An infinite Lieb-lattice sheet of Tl, with a cell of 11.3 bohr and model ions

The sheet has two perpendicular axes of 11.3 bohr, and each cell holds Tl at (0, 0, 0), (1/2, 0, 0), (0, 1/2, 0), given as two fractions of those axes and a height z in bohr. The atoms are clamped model ions, with Z = 3, r_c = 1.15 for Tl. They repel as point charges, and attract an electron by −Z[erf(2r/r_c + 2) + erf(2r/r_c − 2)]/2r. Electrons, N = 9 per cell, move in all of three-dimensional space with kinetic energy p²/2 and repulsion 1/r (atomic units). Bound the ground-state energy per cell, e, in the limit of large periodic supercells. Then do the same for a second geometry (puckered sheet), with N = 12. That sheet has two perpendicular axes of 8.5 and 11.6 bohr, and each cell holds Tl at ±(0, 0.09, 2.7), ±(1/2, 0.41, 2.7), given as two fractions of those axes and a height z in bohr.

Bounds are rounded outwards (lower ones down, upper ones up). Gaps, percentages and bounds on energy differences come from the printed numbers.

From below. Replace the repulsion by erf(r/s)/r with s = 2.5, which is smaller and has a positive Fourier transform. Its energy then lies above its tangent at any reference charge (Onsager). Neutralize each ion by Gaussian clouds ∝ exp(−r²/w²), with the charges 3 (w = 2.3). The electrons become independent, and a cloud of charge q adds q erf(r/√(w² + s²))/r to its ion's potential, which makes it short-ranged:

r | 0.8 | 2 | 3 | 5 | 7
Tl | 0.25 | −0.58 | −0.21 | −0.022 | −0.0015

The constants per cell are −N/(s√π) = −2.031 for the electrons' self-energy, −3.713 for the clouds', and 0.355 from the leftover repulsions Σqq′ erfc(d/√(w² + w′² + s²))/d between sites at distance d. They come from these pairs, at unrounded d:

pair | d | number per cell | energy
Tl–Tl | 5.650 | 4 | 0.328
Tl–Tl | 7.990 | 4 | 0.026
others | – | – | 0.0005

Neumann walls can only lower the levels, so cut space at a centred slab of thickness 12. Outside it the potential exceeds −0.019, so nothing there lies below the Fermi level, −0.0786. Each screened ion's potential is negative from the walls on, so adding its mirror images lowers the potential inside and makes it periodic. Those bands are certified with 2013 cosine and plane waves, where a Schur complement for the others costs 0.0011, and on 49 k-points, where concavity in k costs 0.014. With both allowances they sum to at least −1.813, and the occupied ones, with all but the farthest waves' part of that complement, are:

band | parity | near k = 0 | sampled range | electrons | energy
1 | even in z | −0.325 | −0.325 to −0.289 | 2 | −0.623
2 | even in z | −0.210 | −0.254 to −0.210 | 2 | −0.479
3 | even in z | −0.163 | −0.251 to −0.163 | 2 | −0.394
4 | even in z | −0.136 | −0.136 to −0.071 | 1.67 | −0.185
5 | even in z | −0.118 | −0.118 to 0.008 | 0.49 | −0.045
6 | odd in z | −0.093 | −0.093 to −0.045 | 0.84 | −0.072
The energies total −1.798. Concavity, the farthest waves and rounding take off another 0.015.

From above. Take Bloch orbitals that vanish on the walls (1836 waves, periodic parts frozen around each of 16 k-points). Confining the electric field to the slab can only raise its energy (Thomson), which bounds the electrostatics by an Ewald sum over mirror images, whose cores only repel. The freezing damps exchange at separation r by no more than a factor 1 − (r/24)², and what lies beyond is negative and dropped.

trial state | kinetic | ions and Hartree ≤ | exchange ≤ | e ≤ | time
unpolarized | 1.840 | −5.769 | −1.633 | −5.56 | 7 s

The lower bound depends on the clouds as follows, each with its own s. The sums list the three constants in the order above, and gaps are relative to the trial state's exchange energy.

clouds | s | constants + bands | e ≥ | gap to −5.56, over 1.633 | time
points (w = 0) | 3.2 | −1.587 − 4.760 + 0.082 − 1.389 | −7.66 | 129% | 2 s
3 (w = 2.3) | 2.5 | −2.031 − 3.713 + 0.355 − 1.813 | −7.21 | 101% | 3 s

At fixed clouds, s trades two losses, measured here in the best trial state: the dropped repulsion erfc(r/s)/r, mirror images included, and the energy of the density's fluctuations about its mean.

s | dropped repulsion | fluctuations | constants + bands | e ≥
1.1 | 0.141 | 3.11 | −4.616 − 4.436 + 0.132 − 0.311 | −9.24
1.8 | 0.381 | 1.47 | −2.821 − 4.098 + 0.212 − 0.827 | −7.54
2.5 | 0.733 | 0.837 | −2.031 − 3.713 + 0.355 − 1.813 | −7.21
3.1 | 1.11 | 0.568 | −1.638 − 3.390 + 0.536 − 2.854 | −7.35
3.8 | 1.61 | 0.389 | −1.336 − 3.045 + 0.818 − 4.180 | −7.75

The walls can also be moved in. The spreads are the electrons' uncertified rms z.

slab | potential outside ≥ | e ≥ (Neumann) | spread | e ≤ (Dirichlet) | spread
7 | −0.38 | −8.77 | all at the floor | −5.27 | 1.23
10 | −0.068 | −7.24 | 1.79 | −5.52 | 1.52
12 | −0.019 | −7.21 | 1.66 | −5.56 | 1.59

So −7.21 ≤ e ≤ −5.56, a gap of 0.183 per electron. Per cell it is 101% of the trial exchange energy and 30% of the upper bound's size. Narrowing the slab to 7 costs 1.56 below and 0.29 above, and there the proved floor outside, which is not sharp, limits the Fermi level. At s = 2.5 the two losses make up 44.4% and 50.7% of the gap, and the band sum's allowances 0.9%, which leaves 4.0% for the rest.

The second sheet. With s = 2.5 and the clouds 3 (w = 2.3), the pair terms include 0.330 from 4 Tl–Tl at 5.643, 0.143 from 2 Tl–Tl at 5.790, 0.014 from 4 Tl–Tl at 8.500, 0.008 from 4 Tl–Tl at 8.960 and 0.016 from 8 Tl–Tl at 8.992. In a slab of 18, the floor outside is −0.0084 and the bands fill to −0.0854:

band | near k = 0 | sampled range | electrons | energy
1 | −0.340 | −0.340 to −0.278 | 2 | −0.629
2 | −0.292 | −0.319 to −0.262 | 2 | −0.576
3 | −0.218 | −0.252 to −0.198 | 2 | −0.449
4 | −0.138 | −0.235 to −0.138 | 2 | −0.374
5 | −0.116 | −0.127 to −0.070 | 1.86 | −0.213
6 | −0.095 | −0.122 to −0.070 | 1.8 | −0.188
7 | −0.077 | −0.104 to −0.054 | 0.24 | −0.022
8 | −0.042 | −0.104 to −0.042 | 0.1 | −0.009
The energies total −2.460. Concavity, the farthest waves and rounding take off another 0.019.

trial state | kinetic | ions and Hartree ≤ | exchange ≤ | e ≤ | time
unpolarized | 2.323 | −7.644 | −2.103 | −7.42 | 16 s

clouds | s | constants + bands | e ≥ | gap to −7.42, over 2.103 | time
points (w = 0) | 3.2 | −2.116 − 6.347 + 0.115 − 1.888 | −10.24 | 134% | 27 s
3 (w = 2.3) | 2.5 | −2.708 − 4.951 + 0.513 − 2.479 | −9.63 | 105% | 24 s

s | dropped repulsion | fluctuations | constants + bands | e ≥
1.1 | 0.177 | 4.21 | −6.155 − 5.915 + 0.186 − 0.405 | −12.29
1.8 | 0.484 | 2.01 | −3.761 − 5.464 + 0.302 − 1.105 | −10.03
2.5 | 0.948 | 1.16 | −2.708 − 4.951 + 0.513 − 2.479 | −9.63
3.1 | 1.47 | 0.791 | −2.184 − 4.520 + 0.790 − 3.934 | −9.85
3.8 | 2.20 | 0.547 | −1.782 − 4.061 + 1.245 − 5.867 | −10.47

slab | potential outside ≥ | e ≥ (Neumann) | spread | e ≤ (Dirichlet) | spread
13 | −0.19 | −10.00 | some at the floor | −7.26 | 2.96
15 | −0.058 | −9.66 | 3.10 | −7.38 | 3.07
18 | −0.0084 | −9.63 | 3.02 | −7.42 | 3.18

So −9.63 ≤ e ≤ −7.42, a gap of 0.184 per electron. Per atom (3 in the first cell and 4 in the second), the second energy minus the first lies between −0.56 and 0.55, though the upper bounds alone differ by −0.002.